LiHe⁴⁺ at a bond length of 0.5: bounding the electron's mean position along the axis from both sides by a moment bootstrap

An electron moves around two fixed nuclei on the z axis: A, of charge 3, at z = −0.25, and B, of charge 2, at z = 0.25. Its distances are a from A and b from B. E is the ground-state energy. In atomic units, without the constant Coulomb energy between A and B,
  H = −∇²/2 + V, with V = −3/a − 2/b.
Take it as known from a trial state that E ≤ −8.57271. The trial state's other means are not bounds, however. The task is to bound the electron's mean position along the axis in the exact state, without a basis set.

The configurations are |a − b| ≤ 0.5 ≤ a + b. Let c = (a² + b² − 0.25)/(2ab), the cosine of the angle between the directions to A and B. The lowest state is unique and has no nodes, so it is a function of a and b. With Δ = ∇²,
  |∇a|² = 1, |∇b|² = 1, ∇a·∇b = c, Δa = 2/a, Δb = 2/b.
The quantity to bound is the mean of O = a² − b². In the trial state, which comes from a large variational calculation, this mean is about −0.093 (computed).

Let ψ be the lowest state, ⟨X⟩ the mean of X with weight |ψ|², and g = ∇ ln ψ. For any function f, ⟨f(H − E)⟩ = 0, which after integrating by parts reads
  ⟨f|g|²/2 + f(V − E) − Δf/4⟩ = 0.
For any vector field Y, integrating by parts gives
  ⟨Y·g + div Y/2⟩ = 0,
where div(h∇v) = ∇h·∇v + hΔv. Here Y and ∇f must stay bounded near the charges, have no jumps, and grow at most like a power, so that no boundary term is left. The bootstrap keeps a few of these identities, forgets that they come from a wave function, and allows any probability distribution of the configuration and of g that satisfies them. The bound is the most extreme mean of any allowed distribution. An identity that this distribution already satisfies can't improve it alone. One that it violates may not either, if other distributions tie with it. To prove a bound, add the identities with multipliers, so that f and Y become sums. Completing the square in g gives
  ⟨f(V − E) − Δf/4 + div Y/2 − |Y|²/(2f)⟩ ≤ 0, provided that f ≥ 0.
As f ≥ 0, this stays true with E raised to −8.57271. Call the function in these brackets U. Then if O + U ≥ C everywhere, ⟨O⟩ ≥ C, and if O − U ≤ C everywhere, ⟨O⟩ ≤ C. “Proved” means that this was verified rigorously for all configurations by Bernstein subdivision. Proved bounds are rounded outwards. Limits are for ε → 0⁺, and a vanishing probability can still add to a mean that is large there. The distributions are rounded, so they meet even the kept identities only to within about 3% of their terms.

Each round scans a list of 27 simple identities (26 for the upper bound) for single additions, taking each f with its matching Y. It also looks for groups, by adding all the identities up to some degree and, if they gain, dropping the least useful in turn. It sets aside additions that gain too little, are numerically doubtful, or would bring more than 6 new identities or 14 in all. Of the rest it keeps the one with the largest estimate of ln(old gap/new gap)/(n + 1), even if another has a better bound. Here n is the number of identities added, and the gap is to the trial state's mean of O. Any other additions shown are picked afterwards, and only if their bounds are worse and don't nearly tie. The tests on the distributions also come afterwards, and play no part in the choice.

First the lower bound. Start with (1), (2) and (3):
  (1) f = 1: ⟨|g|²⟩/2 − 3⟨1/a⟩ − 2⟨1/b⟩ − E = 0.
  (2) Y = ∇a: ⟨∇a·g⟩ + ⟨1/a⟩ = 0.
  (3) Y = ∇b: ⟨∇b·g⟩ + ⟨1/b⟩ = 0.
No bound is found with these alone, so the search first adds (4) and (5):
  (4) f = b: ⟨b|g|²⟩/2 − ⟨1/b⟩/2 − 2 − 3⟨b/a⟩ − E⟨b⟩ = 0.
  (5) Y = b∇a: ⟨b∇a·g⟩ + ⟨b/a⟩ + ⟨c⟩/2 = 0.
With f = 0.02 + 0.31b and Y = (0.03 + b)∇a + 0.23∇b, ⟨O⟩ ≥ −0.35 is proved.
The allowed distribution with the smallest ⟨O⟩ is about this one (computed), which no wave function has:
  probability 0.73 at a = 0.296, b = 0.796 (on the axis, on the side of A), with g = −3.1∇a − 0.86∇b
  probability 0.27 at a = 0.456, b = 0.091 (on the side of B), with g = −2.51∇a − 4.77∇b

Round 1. Some of the candidate identities, tested on this distribution with E = −8.57271:
  (6) Y = a∇b: ⟨a∇b·g⟩ + ⟨a/b⟩ + ⟨c⟩/2 = 0.
    Here the left side is −1.32 + 1.62 + 0.31 ≈ 0.61.
  (7) Y = b∇b: ⟨b∇b·g⟩ + 3/2 = 0.
    Here the left side is −2.39 + 1.50 ≈ −0.89.
  (8) f = ab: ⟨ab|g|²⟩/2 − ⟨a/b⟩/2 − ⟨b/a⟩/2 − 2⟨a⟩ − 3⟨b⟩ − ⟨c⟩/2 − E⟨ab⟩ = 0.
    Here the left side is 1.46 − 0.81 − 1.01 − 0.68 − 1.82 − 0.31 + 1.57 ≈ −1.60.
  (9) Y = ab∇a: ⟨ab∇a·g⟩ + 3⟨b⟩/2 + ⟨ac⟩/2 = 0.
    Here the left side is −0.687 + 0.908 + 0.083 ≈ 0.304.
  (10) Y = ab∇b: ⟨ab∇b·g⟩ + 3⟨a⟩/2 + ⟨bc⟩/2 = 0.
    Here the left side is −0.723 + 0.509 + 0.286 ≈ 0.072.
  (11) Y = a∇a: ⟨a∇a·g⟩ + 3/2 = 0.
    Here the left side is −0.93 + 1.50 ≈ 0.57.
Adding identities to those kept so far would give (computed):
  (6): ⟨O⟩ ≥ −0.301
  (7): ⟨O⟩ ≥ −0.233
  (8), (9) and (10): ⟨O⟩ ≥ −0.271
  (11): ⟨O⟩ ≥ −0.326
Keep (7). With f = 0.11 + 0.343b and Y = (0.15 + 1.4b)∇a + (0.46 − 0.25b)∇b, ⟨O⟩ ≥ −0.239 is proved.
The allowed distribution with the smallest ⟨O⟩ is about this one (computed), which no wave function has:
  probability 0.722 at a = 0.242, b = 0.537 (on the side of A), with g = −3.07∇a − 1.11∇b
  probability 0.21 at a = 0.532, b = 0.175 (on the side of B), with g = −2.32∇a − 2.45∇b
  probability 0.068 at a = 1.5, b = 2 (on the axis, on the side of A), with g = −3.71∇a + 0.05∇b

Round 2. Some of the candidate identities, tested on this distribution with E = −8.57271:
  (6) as above.
    Here the left side is −1.13 + 1.01 + 0.20 ≈ 0.08.
  (11) as above.
    Here the left side is −1.33 + 1.50 ≈ 0.17.
  (12) f = b²: ⟨b²|g|²⟩/2 − 3/2 − 3⟨b²/a⟩ − 2⟨b⟩ − E⟨b²⟩ = 0.
    Here the left side is 3.24 − 1.50 − 3.16 − 1.12 + 4.17 ≈ 1.63.
  (13) Y = b²∇b: ⟨b²∇b·g⟩ + 2⟨b⟩ = 0.
    Here the left side is −1.49 + 1.12 ≈ −0.37.
  (14) Y = a²∇a: ⟨a²∇a·g⟩ + 2⟨a⟩ = 0.
    Here the left side is −0.895 + 0.777 ≈ −0.118.
  (15) f = a²: ⟨a²|g|²⟩/2 − 3/2 − 2⟨a²/b⟩ − 3⟨a⟩ − E⟨a²⟩ = 0.
    Here the left side is 1.76 − 1.50 − 0.99 − 1.17 + 2.18 ≈ 0.28.
  (8) as above.
    Here the left side is 2.13 − 0.51 − 0.88 − 0.78 − 1.68 − 0.20 + 2.72 ≈ 0.80.
  (9) as above.
    Here the left side is −1.14 + 0.84 + 0.10 ≈ −0.20.
  (10) as above.
    Here the left side is −1.02 + 0.58 + 0.15 ≈ −0.29.
Adding identities to those kept so far would give (computed):
  (6): ⟨O⟩ ≥ −0.231
  (11): ⟨O⟩ ≥ −0.229
  (8), (9) and (10): ⟨O⟩ ≥ −0.214
  (6), (11), (12), (13), (14) and (15): ⟨O⟩ ≥ −0.126
Keep (6), (11), (12), (13), (14) and (15). Leaving one of them out would give, for example (computed):
  (6), (11), (12), (13) and (14) alone: ⟨O⟩ ≥ −0.186
  (6), (11), (12), (13) and (15) alone: ⟨O⟩ ≥ −0.145
With f = 0.50738 + 0.06b − 0.195a² + 0.24b² and Y = (1.048 − 0.266a + 1.5b − 0.6a²)∇a + (0.78 + 0.4a − 0.83b + 0.44b²)∇b, ⟨O⟩ ≥ −0.128 is proved.
The allowed distribution with the smallest ⟨O⟩ is about this one (computed), which no wave function has:
  probability 0.396 at a = 0.384, b = 0.568 (on the side of A), with g = −2.9∇a − 1.02∇b
  probability 0.23 at a = 0.508, b = 0.204 (on the side of B), with g = −2.22∇a − 1.74∇b
  probability 0.2 at a = 0.45, b = 0.95 (on the axis, on the side of A), with g = −3.01∇a − 0.77∇b
  probability 0.12 at a = 0.095, b = 0.436 (on the side of A), with g = −2.89∇a − 0.935∇b
  probability 0.054 at a = 1.2, b = 0.7 (on the axis, on the side of B), with g = −2.37∇a − 2.32∇b

Round 3. Some of the candidate identities, tested on this distribution with E = −8.57271:
  (16) f = a: ⟨a|g|²⟩/2 − ⟨1/a⟩/2 − 3 − 2⟨a/b⟩ − E⟨a⟩ = 0.
    Here the left side is 2.91 − 1.62 − 3.00 − 2.11 + 3.73 ≈ −0.09.
  (17) Y = b²∇a: ⟨b²∇a·g⟩ + ⟨b²/a⟩ + ⟨bc⟩ = 0.
    Here the left side is −1.32 + 1.01 + 0.32 ≈ 0.01.
  (18) Y = a²∇b: ⟨a²∇b·g⟩ + ⟨a²/b⟩ + ⟨ac⟩ = 0.
    Here the left side is −0.797 + 0.550 + 0.253 ≈ 0.006.
Adding identities to those kept so far would give (computed):
  (16): ⟨O⟩ ≥ −0.122
  (17): ⟨O⟩ ≥ −0.120
  (18): ⟨O⟩ ≥ −0.125
Keep (17). With f = 0.3913 + 0.052b − 0.21a² + 0.266b² and Y = (0.918 − 0.205a + 0.87b − 0.7a² + 0.4b²)∇a + (0.512 + 0.4a − 0.44b + 0.3b²)∇b, ⟨O⟩ ≥ −0.121 is proved.
One more round was tried, but did not end in a better proved bound.

Now the upper bound. Start with (1), (2) and (3).
No bound is found with these alone, so the search first adds (6) and (16).
With f = 0.05 + 0.25a and Y = 0.35∇a + (0.02 + 0.7a)∇b, ⟨O⟩ ≤ 0.2 is proved.
The allowed distribution with the largest ⟨O⟩ is about this one (computed), which no wave function has:
  probability 0.52 at a = 0.16, b = 0.47 (on the side of A), with g = −3.89∇a − 1.47∇b
  probability 0.48 at a = 0.84, b = 0.34 (on the axis, on the side of B), with g = −1.35∇a − 2.34∇b

Round 1. Some of the candidate identities, tested on this distribution with E = −8.57271:
  (5) as above.
    Here the left side is −1.54 + 1.72 + 0.23 ≈ 0.41.
  (15) as above.
    Here the left side is 2.42 − 1.50 − 2.05 − 1.46 + 3.02 ≈ 0.43.
  (14) as above.
    Here the left side is −1.30 + 0.97 ≈ −0.33.
  (11) as above.
    Here the left side is −1.81 + 1.50 ≈ −0.31.
  (4) as above.
    Here the left side is 3.19 − 1.26 − 2.00 − 5.17 + 3.49 ≈ −1.75.
  (7) as above.
    Here the left side is −0.94 + 1.50 ≈ 0.56.
  (18) as above.
    Here the left side is −1.27 + 1.02 + 0.40 ≈ 0.15.
Adding identities to those kept so far would give (computed):
  (5): ⟨O⟩ ≤ 0.138
  (11): ⟨O⟩ ≤ 0.108
  (4), (5) and (7): ⟨O⟩ ≤ 0.127
  (7): ⟨O⟩ ≤ 0.153
  (14), (15) and (18): ⟨O⟩ ≤ 0.036
Keep (14), (15) and (18). Leaving one of them out would give, for example (computed):
  (14) and (15) alone: ⟨O⟩ ≤ 0.112
With f = 0.277 + 0.07a + 0.27a² and Y = (0.89 − 0.2a²)∇a + (0.16 + 0.7a + a²)∇b, ⟨O⟩ ≤ 0.04 is proved.
The allowed distribution with the largest ⟨O⟩ is about this one (computed), which no wave function has:
  probability 0.464 at a = 0.706, b = 0.484 (on the side of B), with g = −1.71∇a − 2.5∇b
  probability 0.44 at a = 0.25, b = 0.427 (on the side of A), with g = −2.82∇a − 1.28∇b
  probability 0.096 at a = 0.117, b = 0.617 (on the axis, on the side of A), with g = −3.07∇a − 0.88∇b
  probability 0.49ε at a = 0.5 + ε, b = ε (at B), with g = −2.21∇a − 2∇b

Round 2. Some of the candidate identities, tested on this distribution with E = −8.57271:
  (5) as above.
    Here the left side is −1.54 + 1.58 + 0.21 ≈ 0.25.
  (7) as above.
    Here the left side is −1.29 + 1.50 ≈ 0.21.
Adding identities to those kept so far would give (computed):
  (5) and (7): ⟨O⟩ ≤ −0.038
  (7): ⟨O⟩ ≤ 0.028
  (5): ⟨O⟩ ≤ −0.016
Keep (5) and (7). With f = 0.3288 + 0.088a + 0.16a² and Y = (0.685 + 0.7b − 0.2a²)∇a + (0.48 + 0.4a − 0.24b + 0.6a²)∇b, ⟨O⟩ ≤ −0.036 is proved.
The allowed distribution with the largest ⟨O⟩ is about this one (computed), which no wave function has:
  probability 0.372 at a = 0.404, b = 0.643 (on the side of A), with g = −2.82∇a − 1.5∇b
  probability 0.26 at a = 0.255, b = 0.495 (on the side of A), with g = −2.82∇a − 1.39∇b
  probability 0.19 at a = 0.92, b = 0.64 (on the side of B), with g = −1.77∇a − 2.21∇b
  probability 0.14 at a = 0.47, b = 0.12 (on the side of B), with g = −1.79∇a − 1.9∇b
  probability 0.038 at a = 0.05, b = 0.45 (between A and B, on the side of A), with g = −3∇a − 1.18∇b

Round 3. Some of the candidate identities, tested on this distribution with E = −8.57271:
  (8) as above.
    Here the left side is 1.79 − 0.60 − 0.80 − 0.92 − 1.57 − 0.20 + 2.14 ≈ −0.16.
  (9) as above.
    Here the left side is −0.890 + 0.785 + 0.125 ≈ 0.020.
  (10) as above.
    Here the left side is −0.812 + 0.689 + 0.133 ≈ 0.010.
  (11) as above.
    Here the left side is −1.52 + 1.50 ≈ −0.02.
  (12) as above.
    Here the left side is 2.16 − 1.50 − 2.62 − 1.05 + 2.62 ≈ −0.39.
  (17) as above.
    Here the left side is −1.08 + 0.87 + 0.27 ≈ 0.06.
  (13) as above.
    Here the left side is −0.91 + 1.05 ≈ 0.14.
Adding identities to those kept so far would give (computed):
  (8), (9) and (10): ⟨O⟩ ≤ −0.054
  (11): ⟨O⟩ ≤ −0.043
  (12), (13) and (17): ⟨O⟩ ≤ −0.069
Keep (12), (13) and (17). Leaving one of them out would give, for example (computed):
  (12) and (13) alone: ⟨O⟩ ≤ −0.044
With f = 0.2988 + 0.008a + 0.299a² − 0.24b² and Y = (0.613 + 0.69b + 0.09a² − 0.95b²)∇a + (0.429 + 0.28a − 0.57b + 0.84a² + 0.04b²)∇b, ⟨O⟩ ≤ −0.067 is proved.
The allowed distribution with the largest ⟨O⟩ is about this one (computed), which no wave function has:
  probability 0.442 at a = 0.237, b = 0.505 (on the side of A), with g = −2.83∇a − 1.03∇b
  probability 0.2 at a = 0.464, b = 0.182 (on the side of B), with g = −2.02∇a − 1.78∇b
  probability 0.2 at a = 0.59, b = 0.9 (on the side of A), with g = −2.33∇a − 1.9∇b
  probability 0.14 at a = 0.95, b = 0.52 (on the side of B), with g = −1.56∇a − 2.28∇b
  probability 0.018 at a = 0.55, b = 1.05 (on the axis, on the side of A), with g = −2.46∇a − 2.19∇b
  probability 0.33ε at a = ε, b = 0.5 + ε (at A), with g = −3.02∇a − 0.64∇b

Round 4. Some of the candidate identities, tested on this distribution with E = −8.57271:
  (8) as above.
    Here the left side is 1.83 − 0.56 − 0.80 − 0.92 − 1.59 − 0.22 + 2.19 ≈ −0.07.
  (19) f = a²b: ⟨a²b|g|²⟩/2 − ⟨a²/b⟩/2 − 3⟨b⟩/2 − 2⟨a²⟩ − 3⟨ab⟩ − ⟨ac⟩ − E⟨a²b⟩ = 0.
    Here the left side is 1.15 − 0.31 − 0.80 − 0.54 − 0.77 − 0.26 + 1.32 ≈ −0.21.
  (20) Y = a²b∇a: ⟨a²b∇a·g⟩ + 2⟨ab⟩ + ⟨a²c⟩/2 = 0.
    Here the left side is −0.571 + 0.511 + 0.094 ≈ 0.034.
  (21) Y = a²b∇b: ⟨a²b∇b·g⟩ + 3⟨a²⟩/2 + ⟨abc⟩ = 0.
    Here the left side is −0.552 + 0.404 + 0.179 ≈ 0.031.
  (11) as above.
    Here the left side is −1.51 + 1.50 ≈ −0.01.
  (4) as above.
    Here the left side is 3.53 − 1.24 − 2.00 − 4.80 + 4.55 ≈ 0.04.
Adding identities to those kept so far would give (computed):
  (8): ⟨O⟩ ≤ −0.0737
  (19), (20) and (21): no gain (meaning under about 1% of what is left to gain)
  (11): no gain
  (4): ⟨O⟩ ≤ −0.0695
Keep (8). With f = 0.3406 + 0.041a + 0.336a² − 0.08ab − 0.21b² and Y = (0.675 + 0.98b + 0.2a² − 1.2b²)∇a + (0.538 + 0.34a − 0.77b + 0.77a² + 0.2b²)∇b, ⟨O⟩ ≤ −0.0727 is proved.

Together, −0.121 ≤ ⟨O⟩ ≤ −0.0727.